Local-energy lower bounds in the M = 0⁺ sector of a two-dimensional trion X⁻ with masses 1.25 : 1 : 1

Particles 1 and 2 are electrons from different bands, with masses 1.25 and 1, and 3 is a hole of mass 1. They move in a continuous plane with parabolic bands and 1/r potentials. With ħ = e²/ε = 1,
H = p₁²/2.5 + p₂²/2 + p₃²/2 − 1/r₁ − 1/r₂ + 1/r₁₂,
where r₁ and r₂ are measured from particle 3 and p₃ = −p₁ − p₂.
The M = 0⁺ sector has angular momentum 0 and even parity under reflection. Its continuum starts at E∞ = −10/9, the 1s energy of the exciton (1, 3), whose reduced mass is 5/9. Bound the bottom E₁ of its spectrum from below without knowing any higher level, with gaps relative to |E∞|.

Bounds and the final range are rounded outwards (lower ends down, upper ends up). Gaps come from the printed numbers.

Barta's inequality. Take φ = exp(−S), which needn't be normalizable. Writing ψ = φf gives ⟨H⟩ = ∫ |φ|² Σᵢ|∇ᵢf|²/(2mᵢ) + ⟨Hφ/φ⟩, so E₁ is at least the infimum of the local energy Hφ/φ = V + Σᵢ(ΔᵢS − |∇ᵢS|²)/(2mᵢ). The poles of the potential V cancel if S's slope in each distance is exactly that pair's reduced mass times its attraction, divided by ½ (in a plane), here (5/9) × 1/0.5, 0.5 × 1/0.5 and −(5/9) × 1/0.5. That gives S₀ = (10/9)r₁ + r₂ − (10/9)r₁₂ and, with θᵢ the angle at particle i,
Hφ/φ = −29/9 + (80/81) cos θ₁ + (10/9) cos θ₂ − (10/9) cos θ₃.
This is least on a straight line, since a stationary triangle would need all three cosines' coefficients to share a strict sign. With particle 1, 2 or 3 in the middle it is −341/81, −361/81 or −1/81, so E₁ ≥ −361/81. Dropping the repulsion and p₃² gives −4.5, which is worse. From above, 126 Hylleraas terms give E₁ ≤ −1.1931.

Cubic corrections. Take S = S₀ + P/(ℓ² + r₁² + r₂²) with ℓ = 2, where the cubic P leaves those slopes unchanged wherever two particles meet. Hφ/φ is concave in P, so the best P solves a convex problem. Its terms were dropped one at a time, always the one least missed on a sample of triangles. The table admits them in the reverse order, and gives the best bound so far:
term added | E₁ ≥ | gap/|E∞|
r₁₂² | −361/81 | 2.9
r₁(r₂² − r₁₂²) | −4.22 | 2.7
r₂(r₁² − r₁₂²) | −3.09 | 1.7
r₂³ | −3.06 | 1.7
r₁³ | −2.89 | 1.5
r₁₂³ | −2.77 | 1.4
[r₁r₂(r₁ + r₂ − r₁₂) + r₁₂(r₁² + r₂²)/2] | −2.51 | 1.2
r₁² | −2.46 | 1.1
r₂² | −2.42 | 1.1
r₁₂(r₁² − r₂²) | −2.42 | 1.1
With all the terms, ℓ = 0.3 gives −3.26, ℓ = 0.7 gives −2.81 and ℓ = 6 gives −3.19.

Certificates. Clearing denominators turns Hφ/φ − E into a polynomial of degree 11, and its Bernstein coefficients are checked to be nonnegative on boxes of size and shape that cover all triangles, however large. With P's coefficients rounded, which can cost a little,
P = 1.9r₁₂² − 0.53r₁(r₂² − r₁₂²) − 0.39r₂(r₁² − r₁₂²) proves E₁ ≥ −3.1;
P = 2.1r₁₂² − 0.24r₁³ − 0.3r₂³ − 0.25r₁(r₂² − r₁₂²) − 0.3r₂(r₁² − r₁₂²) proves E₁ ≥ −2.94;
P = 0.455r₁² + 2.15r₁₂² − 1.04r₁³ − 1.06r₂³ − 0.819r₁₂³ − 1.14r₁(r₂² − r₁₂²) − 1.12r₂(r₁² − r₁₂²) + 1.43[r₁r₂(r₁ + r₂ − r₁₂) + r₁₂(r₁² + r₂²)/2] proves E₁ ≥ −2.48. On a few triangles, the local energy of S₀ compares as follows with that for the last P, whose three parts use the unrounded slopes:
r₁, r₂, r₁₂ | Hφ/φ for S₀ | S's three slopes | V | terms linear in S | quadratic term | Hφ/φ
0.7, 1.4, 0.7 | −4.2 | 1.14, 0.356, −0.263 | −0.7 | 1.6 | −1.9 | −1.0
0.7, 1.4, 2.1 | −0.01 | 1.25, 0.521, 0.204 | −1.7 | 1.3 | −1.4 | −1.8
1.4, 0.7, 0.7 | −4.5 | 0.640, 0.901, −0.260 | −0.7 | 1.5 | −1.9 | −1.1
1.4, 2.1, 2.8 | −1.3 | 0.960, 0.125, 0.358 | −0.83 | −0.25 | −1.16 | −2.24
2.1, 2.8, 3.5 | −1.7 | 0.787, 0.0159, 0.367 | −0.548 | −0.345 | −0.822 | −1.715
2.8, 3.5, 0.7 | −4.2 | 0.998, 0.275, −0.608 | 0.786 | −0.042 | −1.899 | −1.155
3.5, 1.4, 2.8 | −3.4 | −0.0140, 0.902, 0.375 | −0.64 | 0.58 | −0.82 | −0.88
4.2, 5.6, 7 | −1.7 | 0.813, 0.0220, 0.133 | −0.3 | −0.2 | −0.7 | −1.2

What holds the cubic bound down at ℓ = 2. The dual optimum (uncertified) is a distribution over the triangles where Hφ/φ is least. Each row merges nearby triangles and shows the heaviest:
weight | r₁, r₂, r₁₂
36% | 1.37, 1.44, 2.51
33% | 0.452, 0.452, ≈ 0 (flat)
11% | infinitely large, as 1.00 : 1.00 : ≈ 0 (flat)
7% | 1.31, ≈ 0, 1.31 (flat)
6% | infinitely large, as 1.00 : ≈ 0 : 1.00 (flat)
6% | infinitely large, as ≈ 0 : 1.00 : 1.00 (flat)
1% | all others

Higher degrees. Take S = S₀ + P/(ℓ² + r₁² + r₂²)ⁿ, with P of degree 2n + 1 and ℓ from a coarse scan:
n | coefficients | ℓ | E₁ ≥ | gap/|E∞| | seconds
1 | 10 | 2 | −2.42 | 1.1 | 0.7
2 | 40 | 2 | −1.43 | 0.21 | 3
3 | 98 | 1 | −1.2559 | 0.057 | 30
So −1.2559 ≤ E₁ ≤ −1.1931. The binding energy lies between 0.0819 and 0.1448.